Combining N-representability conditions on a budget: 8 electrons in 6 orbitals of hydrazoic acid with its N2–N3 bond stretched to 1.50 Å

Hydrazoic acid (HN₃, SMILES N=[N+]=[N-], with its heavy atoms numbered from the left), with its N2–N3 bond stretched from 1.12 to 1.50 Å. Bond lengths in Å: N1–N2 1.19. We keep 8 electrons in 6 atom-centred combinations of RHF/def2-SVP orbitals, and freeze the other 14. They are 1 = sp(N2→N3), 2 = sp(N3→N2), 3 = s(N3), 4 = p(N3), 5 = p(N1), 6 = p(N2).

H = Σ h_pq E_pq + ½ Σ (pq|rs)(E_pq E_rs − δ_qr E_ps), where E_pq = a_p†a_q + b_p†b_q, and a and b annihilate up and down electrons. Our bounds are for this finite model, defined by these rounded integrals, with h_pq = h_qp, (pq|rs) = (qp|rs) = (rs|pq) and all others zero. Repulsion integrals under 2 were replaced by their mean field. All energies are in millihartree.
h11 = −3963, h22 = −3990, h33 = −3982, h44 = −3661, h55 = −2350, h66 = −3365, h12 = −345, h13 = −119, h23 = −315, h45 = −6, h46 = −61, h56 = −125
(11|11) = 911, (11|22) = 493, (11|33) = 362, (11|44) = 395, (11|55) = 330, (11|66) = 718, (22|22) = 839, (22|33) = 668, (22|44) = 674, (22|55) = 214, (22|66) = 376, (33|33) = 715, (33|44) = 658, (33|55) = 182, (33|66) = 292, (44|44) = 693, (44|55) = 194, (44|66) = 321, (55|55) = 727, (55|66) = 388, (66|66) = 752
(12|12) = 13, (13|13) = 6, (14|14) = 2, (15|15) = 3, (16|16) = 103, (23|23) = 99, (24|24) = 50, (26|26) = 3, (34|34) = 128, (46|46) = 3, (56|56) = 7
(11|12) = 14, (11|13) = −34, (11|23) = 75, (11|46) = −2, (11|56) = −24, (22|12) = −12, (22|13) = 10, (22|23) = 71, (22|45) = 7, (22|56) = −9, (33|12) = −30, (33|13) = 22, (33|23) = −42, (33|45) = 7, (33|46) = −7, (33|56) = −6, (44|12) = −18, (44|13) = 11, (44|23) = 26, (44|45) = 7, (44|46) = −3, (44|56) = −7, (55|12) = 2, (55|13) = −14, (55|23) = 21, (55|45) = 7, (55|46) = −9, (55|56) = −8, (66|12) = 5, (66|13) = −32, (66|23) = 52, (66|46) = −14, (66|56) = −10
(12|23) = 16, (12|46) = 4, (13|23) = −15, (14|16) = 6, (14|26) = 2, (14|34) = 3, (15|16) = −13, (15|24) = −2, (15|34) = −2, (16|24) = 14, (16|26) = 7, (16|34) = 16, (16|36) = −7, (23|46) = 5, (23|56) = −2, (24|26) = 4, (24|34) = 34, (26|34) = 7, (34|35) = 2, (34|36) = −4

What is the best lower bound on the energy E of the lowest singlet that we can find, if the conditions that we add to P, Q and G may cost 1500 in all? The variational 2-RDM (two-electron reduced density matrix) lower bound, or bootstrap, is a semidefinite program. Its unknowns are the one- and two-body moments (expectation values), and it minimizes ⟨H⟩ under conditions that the true state meets. The moments that it finds, the minimizer, need not be those of any state. They can be taken real, and averaged over spin rotations and the changes of orbitals' signs that leave H unchanged. We start with the sum rules ⟨N⟩ = 8, ⟨E_pq N⟩ = 8⟨E_pq⟩ and ⟨S²⟩ = 0, and with ⟨O†O⟩ ≥ 0 for every O that removes two electrons (the P condition), adds two (Q) or moves one (G).

For orbital 1, say, α1 = a1†a1, β1 = b1†b1, α1′ = 1 − α1, n1 = E11, m1 = 2 − n1, q1 = n1 − 1, S1 is its spin, and z1 and s1 project on zero and single occupation. A configuration lists the number of electrons in each orbital. The upper bound comes from a trial state, here the lowest singlet eigenvector, at −17768.497. Its main configurations, with their weights rounded down, are 112211 26.2%, 202211 24.4%, 112112 8.0%, 202220 7.7%, 112220 6.4%, 112121 4.8%. Numbers are computed in floating point unless they are called proved. Proved bounds are rounded outwards. Unproved energies and gains can be off by 1 in their last digit, as we round them so that they add up. Working uses the printed numbers, an expectation value given without working uses the unrounded moments, and a 0 may be a small number rounded.

P, Q and G give −17773.958, which leaves a gap of 5.461. We show a few of the moments, rounded, in units of 10⁻⁴. We mostly pick ones that differ a lot from the trial state's, or that a test below depends on.
moment | meaning | trial state | minimizer
z4 | p(N3) empty | 41 | 57
S1·S2 | spin correlation of sp(N2→N3) and sp(N3→N2) | −3767 | −3823
S1·S5 | spin correlation of sp(N2→N3) and p(N1) | −145 | −270
S2·S6 | spin correlation of sp(N3→N2) and p(N2) | −197 | −339
S4·S5 | spin correlation of p(N3) and p(N1) | −997 | −1032
E24² | a pair from p(N3) to sp(N3→N2) | −402 | −604
E65m5 | an electron from p(N1) to p(N2), times holes in p(N1) | 3110 | 3060
Against the trial state, the minimizer changes the terms of H that move no electrons by −10.60. Among the others, it saves most on moving a pair from p(N3) to sp(N3→N2) (−1.01), then an electron from s(N3) to sp(N3→N2) (−0.74), then an electron from s(N3) to sp(N2→N3) (−0.41).

Erdahl's T1 condition is ⟨O†O + OO†⟩ ≥ 0 for any sum O of products of three annihilators. The three-body terms cancel. T2 is like T1, but for products of a creator followed by two annihilators. The negative eigenvalues of the whole T1 matrix, over spin orbitals, add up to −535 in those units, with most weight on products of the orbitals 556 (9%), 124 (8%), 122 (7%) and 112 (7%). Those of T2 add up to −5194, led by 5†12 (3%), 6†12 (3%), 2†12 (3%) and 5†24 (2%).

To find the numbered tests, we scan thousands of simple inequalities at the minimizer, and pick a few that it breaks, favouring short ones with a large estimated gain.

(1) An odd number of electrons in p(N1) and p(N2) leaves a net spin. With Y = q5 + q6 − 1 and T = 2 S4 + S5 + S6, Y + 2Tz is odd, so its square is at least 1, and averaging over rotations gives 3Y² + 4T² ≥ 3.
⟨Y²⟩ = ⟨3 − 2 q5 − 2 q6 − s5 − s6 + 2 q5q6⟩ = 30000 − 2(1455) − 2(802) − 6803 − 6251 + 2(−2343) = 7746
⟨T²⟩ = ⟨3 s4 + ¾ s5 + ¾ s6 + 4 S4·S5 + 4 S4·S6 + 2 S5·S6⟩ = 3(2177) + ¾(6803) + ¾(6251) + 4(−1032) + 4(−616) + 2(−4046) = 1637.5
⟨3Y² + 4T² − 3⟩ = 3(7746) + 4(1637.5) − 30000 = −212, which is impossible. The trial state gives 203.

(2) This tests the amplitude for moving an electron from sp(N2→N3) to sp(N3→N2) with the T2 operators u = b2†a1a2, v = b1†a1a2 and w = b6†a1a6, writing (u,v) for ⟨u†v + vu†⟩.
(u,u) = ⟨α1α2β2′ + α1′α2′β2⟩ = ⟨½ s2 + ⅔ S1·S2⟩ = ½(5122) + ⅔(−3823) ≈ 12.3
(v,v) = ⟨α1β1′α2 + α1′β1α2′⟩ = ⟨½ s1 + ⅔ S1·S2⟩ = ½(5143) + ⅔(−3823) ≈ 22.8
(w,w) = ⟨α1α6β6′ + α1′α6′β6⟩ = ⟨½ s6 + ⅔ S1·S6⟩ = ½(6251) + ⅔(313) ≈ 3334
(u,v) = ⟨b2†b1 − b2†b1α1 − b2†b1α2⟩ = ⟨−½ E21n2 + ½ E21m1⟩ = −½(2734) + ½(2714) = −10
(u,w) = ⟨−a2†b6†b2a6⟩ = ⟨⅔ S2·S6⟩ = ⅔(−339) = −226
(v,w) = ⟨−a2†b6†b1a6⟩ = ⟨−⅙ E21 − ⅙ E21q6 − ⅓ E61E26⟩ = −⅙(9034) − ⅙(856) − ⅓(−4691) ≈ −85
For O = 12u + 6v + w, (O,O) = 144(12.3) + 36(22.8) + 3334 + 144(−10) + 24(−226) + 12(−85) = −1958, which is impossible. The trial state gives 2252.

(3) This tests the amplitude for moving an electron from p(N1) to p(N2) with the T1 operators u = a5b5a6, v = a5a6b6 and w = b4a5a6.
(u,u) = ⟨α5β5α6 + α5′β5′α6′⟩ = ⟨½ − ½ s5 + ½ q5q6⟩ = 427
(v,v) = ⟨α5α6β6 + α5′α6′β6′⟩ = ⟨½ − ½ s6 + ½ q5q6⟩ = 703
(w,w) = ⟨β4α5α6 + β4′α5′α6′⟩ = ⟨¼ + ¼ q5 + ¼ q6 − ¼ m4q5 − ¼ m4q6 + ¼ q5q6 − ⅓ S4·S5 − ⅓ S4·S6 + ⅓ S5·S6⟩ = 1104
(u,v) = ⟨b6†b5 − b6†b5α5 − b6†b5α6⟩ = ⟨−½ E65n6 + ½ E65m5⟩ = −531
(u,w) = ⟨b5†b4 − b5†b4α5 − b5†b4α6⟩ = ⟨⅙ E54 − ½ E54n5 − ⅓ E54q6 − ⅙ E64E56⟩ = 163
(v,w) = ⟨−b6†b4 + b6†b4α5 + b6†b4α6⟩ = ⟨−⅙ E64 + ½ E64n6 + ⅓ E64q5 + ⅙ E54E65⟩ = 118
For O = 4u + 3v − w, (O,O) = 16(427) + 9(703) + 1104 + 24(−531) − 8(163) − 6(118) = −493, which is impossible. The trial state gives 302.

(4) This tests the spins and occupations of sp(N2→N3), sp(N3→N2) and p(N2) with the T2 operators u = b2†a1a2, v = b3†a1a3 and w = b6†a1a6.
(u,u) = ⟨α1α2β2′ + α1′α2′β2⟩ = ⟨½ s2 + ⅔ S1·S2⟩ = ½(5122) + ⅔(−3823) ≈ 12.3
(v,v) = ⟨α1α3β3′ + α1′α3′β3⟩ = ⟨½ m3 − z3 + ⅔ S1·S3⟩ = ½(88) − 28 + ⅔(−9) = 10
(w,w) = ⟨α1α6β6′ + α1′α6′β6⟩ = ⟨½ s6 + ⅔ S1·S6⟩ = ½(6251) + ⅔(313) ≈ 3334
(u,v) = ⟨−a2†b3†b2a3⟩ = ⟨⅔ S2·S3⟩ = ⅔(−12) = −8
(u,w) = ⟨−a2†b6†b2a6⟩ = ⟨⅔ S2·S6⟩ = ⅔(−339) = −226
(v,w) = ⟨−a3†b6†b3a6⟩ = ⟨⅔ S3·S6⟩ = ⅔(0) = 0
For O = 14u + 8v + w, (O,O) = 196(12.3) + 64(10) + 3334 + 224(−8) + 28(−226) + 16(0) ≈ −1735, which is impossible. The trial state gives 2203.

T2′ extends T2 by letting each of its two squares add its own single annihilators, on any of the same orbitals, to O. Three sets in braces give the orbitals for each of O's three factors. Doublet or quartet limits O to that spin. We can ask that a few orbitals have a positive reduced density matrix, with only the electron numbers and spins that the other orbitals can complete. Its higher moments are new unknowns, shared with any other condition on those orbitals.
A condition's cost is its number of Lagrange multipliers: one for an equation or inequality, and r(r + 1)/2 for each spin block with r rows, which makes 2034 for P, Q and G. Its least eigenvalue is that of its matrix at the current minimizer, in the moments' units, with a row for each distinct product of operators. Its gain is the rise in the bound when we add it and solve again. A density matrix has a row for each allowed state. Higher moments are chosen to make the least eigenvalue as large as possible, even where kept conditions share them.
These are the candidates, each tried on its own. Some come from the tests. The others are of types drawn at random, with any orbitals picked from many choices for a large estimated gain, at this minimizer or at the one with another candidate added.
condition | cost | least eigenvalue | gain
(a) (2) with any coefficients | 6 | −10 | 0.198
(b) T1 on {6}{4,5}{5,6} | 16 | −21 | 0.203
(c) density matrices of {1,2,5}, {1,2,6} and {4,5,6} | 273 | −3.8 | 2.201
(d) doublet T1 on {5}{1,2,6}{1,2,3,4,5,6} | 300 | −38 | 1.163
(e) T2 on {1,2,6}†{1,5}{2,6} | 378 | −17 | 0.495
(f) T2′ on {1,2,3}†{5}{4,5,6} | 399 | −55 | 1.059
(g) density matrix of {1,2,5,6} | 507 | −3.5 | 3.240
(h) density matrix of {1,4,5,6} | 507 | −2.6 | 2.235

Do the gains add? We try some pairs.
conditions | cost | sum of their gains | gain together
(a) and (f) | 405 | 1.257 | 1.135
(a) and (g) | 513 | 3.438 | 3.240
(b) and (c) | 289 | 2.404 | 2.201
(b) and (e) | 394 | 0.698 | 0.674
(b) and (h) | 523 | 2.438 | 2.235
(c) and (e) | 651 | 2.696 | 2.201
(c) and (h) | 780 | 4.436 | 2.837
(d) and (e) | 678 | 1.658 | 1.357
(d) and (g) | 807 | 4.403 | 3.422
(d) and (h) | 807 | 3.398 | 2.325
(f) and (g) | 906 | 4.299 | 3.274
(f) and (h) | 906 | 3.294 | 2.346
Of these pairs, (c) and (h) overlap most, by 1.599. No pair gains much more than its parts.

These are all the combinations that fit the budget and leave no room for another candidate.
conditions | cost | sum of their gains | gain together
(a), (b), (c), (d), (e) and (f) | 1372 | 5.319 | 2.655
(a), (b), (c), (d), (e) and (g) | 1480 | 7.500 | 3.457
(a), (b), (c), (d), (e) and (h) | 1480 | 6.495 | 3.049
(a), (b), (c), (f) and (g) | 1201 | 6.901 | 3.387
(a), (b), (c), (f) and (h) | 1201 | 5.896 | 2.891
(a), (b), (c), (g) and (h) | 1309 | 8.077 | 3.933
(a), (b), (d), (f) and (g) | 1228 | 5.863 | 3.422
(a), (b), (d), (f) and (h) | 1228 | 4.858 | 2.419
(a), (b), (d), (g) and (h) | 1336 | 7.039 | 3.934
(a), (b), (e), (f) and (g) | 1306 | 5.195 | 3.295
(a), (b), (e), (f) and (h) | 1306 | 4.190 | 2.346
(a), (b), (e), (g) and (h) | 1414 | 6.371 | 3.933
(a), (b), (f), (g) and (h) | 1435 | 6.935 | 3.933
(a), (c), (d), (f) and (g) | 1485 | 7.861 | 3.457
(a), (c), (d), (f) and (h) | 1485 | 6.856 | 3.065
(b), (c), (d), (f) and (g) | 1495 | 7.866 | 3.457
(b), (c), (d), (f) and (h) | 1495 | 6.861 | 3.065
We keep (a), (b), (d), (g) and (h). Adding up the separate gains would have chosen (a), (b), (c), (g) and (h), and lost 0.001.

The gap is now 1.527. What is still wrong with the minimizer?
moment | meaning | trial state | minimizer
m3 | holes in s(N3) | 74 | 90
m4 | holes in p(N3) | 2230 | 2273
m3q5 | holes in s(N3) times excess electrons in p(N1) | 17 | 43
E13 | an electron from s(N3) to sp(N2→N3) | 119 | 128
E23 | an electron from s(N3) to sp(N3→N2) | −3 | 22
Against the trial state, the minimizer changes the terms of H that move no electrons by −1.60. Among the others, it saves most on moving an electron from s(N3) to sp(N3→N2) (−0.94), then an electron from s(N3) to sp(N2→N3) (−0.69), then a pair from s(N3) to sp(N3→N2) (−0.42).

The negative eigenvalues of T1 add up to −47, led by 122 (11%), 223 (10%), 112 (10%) and 123 (7%). Those of T2 add up to −761, led by 3†36 (2%), 3†12 (2%), 3†35 (2%) and 4†56 (2%).

Leaving out each addition in turn would lose 0.000, 0.000, 0.001, 1.609 and 0.512. So T1 on {6}{4,5}{5,6}, for one, could now be dropped. For comparison, P, Q and G would leave 2.743 with all of T1 at a cost of 2695, or 0.168 with all of T2′ at a cost of 30201.

For the conditions that we kept, the Lagrange multipliers write H as a constant plus terms with nonnegative expectation values (a sum-of-squares certificate, too long to print). Rounding them and the trial state, checking in exact arithmetic and rounding the result outwards proves −17770.024 ≤ E ≤ −17768.496.
Evaluating the certificate in the trial state shows where the remaining gap is, rounded so as to add up: 0.124 in P, 0.286 in Q, 0.636 in G, 0.011 in doublet T1 on {5}{1,2,6}{1,2,3,4,5,6}, 0.381 in the density matrix of {1,2,5,6} and 0.089 in the density matrix of {1,4,5,6}. The other conditions have under 0.001 each.